Handy–Bessis bounds for a superconducting island with Josephson energy −20 cos φ − 3 cos 2φ + 0.2 cos 4φ

A superconducting island has H = 4n² + V in units of its charging energy e²/2C, with V = −20 cos φ − 3 cos 2φ + 0.2 cos 4φ. The phase φ has period 2π, and n = −i d/dφ counts Cooper pairs, with no cut-off. V has a local minimum of −22.8 at φ = 0; a local maximum of 17.2 at φ = π. Bound the lowest level, E₀.

Bounds, including derived ones, are rounded outwards (lower ones down, upper ones up). Widths come from the printed numbers.

The lowest state has no node, so cₜ = ∫ψ cos tφ dφ are the moments of a positive measure. For a test function h, (H − E)h = R with
  R = −4h″ + (−20 cos φ − 3 cos 2φ + 0.2 cos 4φ − E)h.
At E = E₀, ∫Rψ dφ = 0. Taking h = cos tφ gives
  0.1cₜ₊₄ − 1.5cₜ₊₂ − 10cₜ₊₁ + [4t² − E]cₜ − 10cₜ₋₁ − 1.5cₜ₋₂ + 0.1cₜ₋₄ = 0
With c₀ = 1, in terms of E, c₁, c₂ and c₃,
  c₄ = 5E + 100c₁ + 15c₂
  c₅ = 100 − 25c₁ + 10Ec₁ + 100c₂ + 14c₃
  c₆ = 15 + 75E + 1600c₁ + 64c₂ + 10Ec₂ + 100c₃
  c₇ = 1500 + 500E + 9639c₁ + 150Ec₁ + 3100c₂ − 150c₃ + 10Ec₃
  c₈ = 10224 − 2075E + 50E² − 42500c₁ + 2000Ec₁ + 1375c₂ + 300Ec₂ + 3000c₃

Their Toeplitz matrix must be positive. Where that fails, some h has R > 0, which the integral above forbids at E₀. At E = −18,
  h = 2 + cos 2φ
  h″ = −4 cos 2φ
  R = 34.5 − 50 cos φ + 28.1 cos 2φ − 10 cos 3φ − 1.1 cos 4φ + 0.1 cos 6φ
R is positive, with minimum 1.6 at φ = 0. As h > 0 too, the local energy E + R/h exceeds E, and E₀ > −18 (Barta).
At E = −15.6,
  h = 24.4 + 30.7 cos φ + 15 cos 2φ + 3 cos 3φ + cos 4φ
  h″ = −30.7 cos φ − 60 cos 2φ − 27 cos 3φ − 16 cos 4φ
  R = 51.24 − 86.53 cos φ + 63.8 cos 2φ − 48.18 cos 3φ + 31.98 cos 4φ − 11.43 cos 5φ + 0.3 cos 7φ + 0.1 cos 8φ
R is positive, with minimum 0.45 at φ ≈ ±0.838. Also h > 0, so E₀ > −15.6.
At E = −10,
  h = −0.3 − 2 cos φ − cos 2φ
  h″ = 2 cos φ + 4 cos 2φ
  R = 18.5 − 9 cos φ − 5.2 cos 2φ + 12.8 cos 3φ + 1.44 cos 4φ − 0.2 cos 5φ − 0.1 cos 6φ
R is positive, with minimum 1.2 at φ ≈ ±0.885. Here h changes sign at φ ≈ ±1.29. Kept only where h < 0, so that hR < 0, the test function is a trial state of energy below E, so E₀ < −10.
At E = −15.43,
  h = −23.3 − 39 cos φ − 15 cos 2φ − 4 cos 3φ − cos 4φ
  h″ = 39 cos φ + 60 cos 2φ + 36 cos 3φ + 16 cos 4φ
  R = 52.881 − 77.67 cos φ + 28.45 cos 2φ + 8.88 cos 3φ − 21.59 cos 4φ + 12.1 cos 5φ − 0.4 cos 7φ − 0.1 cos 8φ
R is positive, with minimum 0.37 at φ ≈ ±0.452. Here h changes sign at φ ≈ ±2.08, so E₀ < −15.43.
The table has the best bounds found as more moments are used, each with an exactly checked h. Diagonalization guides the search for E. The interval's width is relative to the first excitation energy, E₁ − E₀ ≈ 13.6.

moments up to | largest parity block | E₀ | width | seconds
harmonic 4 | 3 | [−22.9, 17.4] | 3.0 | 0.04
harmonic 6 | 4 | [−17.2, −11.2] | 0.44 | 0.04
harmonic 8 | 5 | [−15.58, −15.45] | 0.0096 | 0.05
harmonic 10 | 6 | [−15.5255, −15.5197] | 4.3×10⁻⁴ | 0.06
harmonic 12 | 7 | [−15.52262, −15.52243] | 1.4×10⁻⁵ | 0.08
harmonic 14 | 8 | [−15.5225279, −15.5225265] | 1.0×10⁻⁷ | 0.1

Let E* be the lowest level for V = −20 cos φ − 1.5 cos 2φ + 0.2 cos 4φ. With test functions h,
  R = −4h″ + (−20 cos φ − 1.5 cos 2φ + 0.2 cos 4φ − E)h
  0.1cₜ₊₄ − 0.75cₜ₊₂ − 10cₜ₊₁ + [4t² − E]cₜ − 10cₜ₋₁ − 0.75cₜ₋₂ + 0.1cₜ₋₄ = 0
  c₄ = 5E + 100c₁ + 7.5c₂
  c₅ = 100 − 32.5c₁ + 10Ec₁ + 100c₂ + 6.5c₃
  c₆ = 7.5 + 37.5E + 850c₁ − 104.75c₂ + 10Ec₂ + 100c₃
At E = −14.72,
  h = 42.7 + 57.5 cos φ + 24 cos 2φ + 5 cos 3φ + cos 4φ
  h″ = −57.5 cos φ − 96 cos 2φ − 45 cos 3φ − 16 cos 4φ
  R = 35.644 − 63.975 cos φ + 49.88 cos 2φ − 33.775 cos 3φ + 19.26 cos 4φ − 8 cos 5φ + 1.65 cos 6φ + 0.5 cos 7φ + 0.1 cos 8φ
R is positive, with minimum 0.20 at φ ≈ ±0.423. Also h > 0, so E* > −14.72.
At E = −14.68,
  h = −43.5 − 63.7 cos φ − 24.5 cos 2φ − 5.7 cos 3φ − cos 4φ
  h″ = 63.7 cos φ + 98 cos 2φ + 51.3 cos 3φ + 16 cos 4φ
  R = 16.695 − 23.436 cos φ + 5.89 cos 2φ + 7.529 cos 3φ − 12.005 cos 4φ + 7.905 cos 5φ − 1.7 cos 6φ − 0.57 cos 7φ − 0.1 cos 8φ
R is positive, with minimum 0.21 at φ = 0. Here h changes sign at φ ≈ ±2.65, so E* < −14.68.
Moments up to harmonic 14 put E* in [−14.7005379, −14.7005349], and E* − E₀ in [0.8219886, 0.8219930].